Moment hierarchy for a compass-type model on a five-coordinated tetragonal net, K = (1, 0.3)

Spins 1/2 with Pauli matrices σ = (X, Y, Z) sit on an infinite five-coordinated tetragonal net. Its 3D cell has two sites (A1, A2), and A2(0,0,1) is A2 shifted by (0,0,1) cells. Each cell's five bonds form two symmetry classes:
class 1, K₁ = 1: x-bond A1–A2(0,0,1) (making dimers)
class 2, K₂ = 0.3: y-bonds A1–A2, A1–A2(−1,1,0); z-bonds A1–A2(−1,0,0), A1–A2(0,1,0) (making sheets)
H = Σ K σᵞᵢσᵞⱼ counts each bond once. Here γ is the bond's own axis. Bound the ground-state energy per site, e.

Bounds and proved ranges are rounded outwards (lower ends down, upper ends up). Gaps and percentages come from the printed numbers.

Let k₁, k₂ be the means of ⟨σᵞσᵞ⟩ over each class. Then e = 0.5 k₁ + 0.6 k₂. A symmetry that permutes the bonds' axes permutes X, Y and Z with them, by a rotation that includes time reversal if the permutation is odd. Squares give a first bound. Products are symmetrized, so that anticommuting strings cancel, and a string outside H is bounded by ±1.
Call A1 site 0 and A2(0,0,1), A2, A2(−1,1,0), A2(−1,0,0), A2(0,1,0) sites 1 to 5, with T₁ = X₀X₁ and T₂ = Y₀Y₂+Y₀Y₃+Z₀Z₄+Z₀Z₅. For V = 1.3 + T₁ + 0.3 T₂,
  0 ≤ V² = 1.69 + 2.6 T₁ + 0.78 T₂ + T₁² + 0.6 T₁T₂ + 0.09 T₂².
On average T₁ = k₁, T₂ = 4k₂, T₁² = 1, T₁T₂ = 0 and T₂² ≤ 8, so 2.6 k₁ + 3.12 k₂ ≥ −3.41.
Multiplying by 5/26 gives e ≥ −0.6558.

Any state bounds e from above. These repeat a unit along the given cell vectors, perhaps with commuting or disjoint gates on top, so that interval arithmetic can evaluate them on the infinite lattice.
optimized unit | repeated by | e ≤
two unentangled spins | (1,0,0) (0,1,0) (0,0,1) | −0.5 + 10⁻⁶
two spins with 5 commuting gates exp(−iθSᶻSᶻ), one a bond, in local axes | (1,0,0) (0,1,0) (0,0,1) | −0.5435
one 16-site cluster | (2,−1,1) (1,2,−1) (0,1,1) | −0.5186
one 14-site cluster joined by three 4-site and one 2-site gate | (2,−1,2) (1,2,−1) (1,−1,0) | −0.5381

The matrix ⟨P†Q⟩ over any list of operators is positive semidefinite in every state. A ground state averaged over symmetries keeps its energy, so entries can be equated under translations and 16 point operations, and many vanish or coincide by spin symmetries and time reversal. Optimizing over the remaining entries, or moments, is a semidefinite program, whose dual certificate is verified in interval arithmetic. The list is centred on A1, with 1 included, and reach is the sum of an operator's sites' distances from the centre, in bonds. For example, with A1, A2(0,0,1), A2, A2(−1,0,0) as sites 0 to 3, the matrix's real part includes
P \ Q | X₀ | X₁ | iY₀Z₃ | iZ₀Y₂
X₀ | 1 | k₁ | −k₂ | k₂
X₁ | k₁ | 1 | 0 | 0
iY₀Z₃ | −k₂ | 0 | 1 | 0
iZ₀Y₂ | k₂ | 0 | 0 | 1

rung | operators added (how many) | moments | e ≥ | relative gap to −0.5435 | uncertified k₁, k₂ | seconds
1 | X, Y, Z to reach 1 (18); H's own bond strings to reach 1 (5) | 3 | −0.6558 | 21% | −0.76, −0.46 | <0.1
2 | X, Y, Z to reach 5 (606); H's own bond strings to reach 7 (190) | 287 | −0.6558 | 21% | −0.76, −0.46 | 0.6
3 | other Pauli strings on bonds to reach 9 (3000) | 366 | −0.5931 | 9.1% | −0.81, −0.32 | 0.7
4 | products of spins two steps apart to reach 4 (1206) | 712 | −0.5914 | 8.8% | −0.81, −0.31 | 2
5 | three-spin products to reach 5 (1728) | 1194 | −0.5728 | 5.4% | −0.79, −0.29 | 3
6 | products of spins two steps apart to reach 6 (3456); three-spin products to reach 8 (6858) | 2874 | −0.5722 | 5.3% | −0.80, −0.29 | 25
Three-spin products live on connected triples.

Starting from rung 5's −0.5728, each group of operators is either dropped or extended by one shell, and the extensions' gains were used to choose rung 6:
operators | e ≥ if dropped | next reach (how many) | moments | e ≥ if extended
X, Y, Z | −0.5779 | not run | – | –
H's own bond strings | −0.5729 | 9 (375) | 1564 | −0.5727
other Pauli strings on bonds | −0.5785 | not run | – | –
products of spins two steps apart | −0.5784 | 6 (3456) | 1492 | −0.5724
three-spin products | −0.5914 | 6 (3672) | 1871 | −0.5723
Dropping three-spin products costs most, 0.0186 or 63% of that rung's gap. Adding other Pauli strings on bonds gained 0.0627 at first, but only 0.0057 of that is lost by dropping them now.

Rung 6 raises the −0.6558 worked out above to −0.5722, with a separate certificate that isn't printed. So −0.5722 ≤ e ≤ −0.5435, which is 0.0435 to 0.0722 below the unentangled state's −0.5. Diagonalizing 16 sites with periods (2,0,0) (1,−1,2) (0,2,0) gives an uncertified −0.5908, which the lower bound rules out for the infinite lattice. Minimizing and maximizing a mean under rung 5 and e ≤ −0.5435 bounds it too.
symmetry-averaged mean | rung 6, uncertified | best trial state | proved range
k₁ | −0.795 | −0.919 | −0.970 to −0.527
k₂ | −0.291 | −0.140 | −0.466 to −0.098

At other values of K₂, rung 5 and a state with commuting gates, its repeating unit and angles chosen afresh for each row, give these bounds, beside the rung's uncertified means:
K₂ | e ≥ | e ≤ | relative gap | k₁ | k₂
−0.3 | −0.5728 | −0.5435 | 5.4% | −0.79 | 0.29
−0.1 | −0.5058 | −0.5049 | 0.18% | −0.99 | 0.06
0.1 | −0.5058 | −0.5049 | 0.18% | −0.99 | −0.06
0.5 | −0.7299 | −0.6712 | 8.7% | −0.53 | −0.46
0.7 | −0.9297 | −0.8637 | 7.6% | −0.39 | −0.53
1.1 | −1.3687 | −1.2834 | 6.6% | −0.26 | −0.56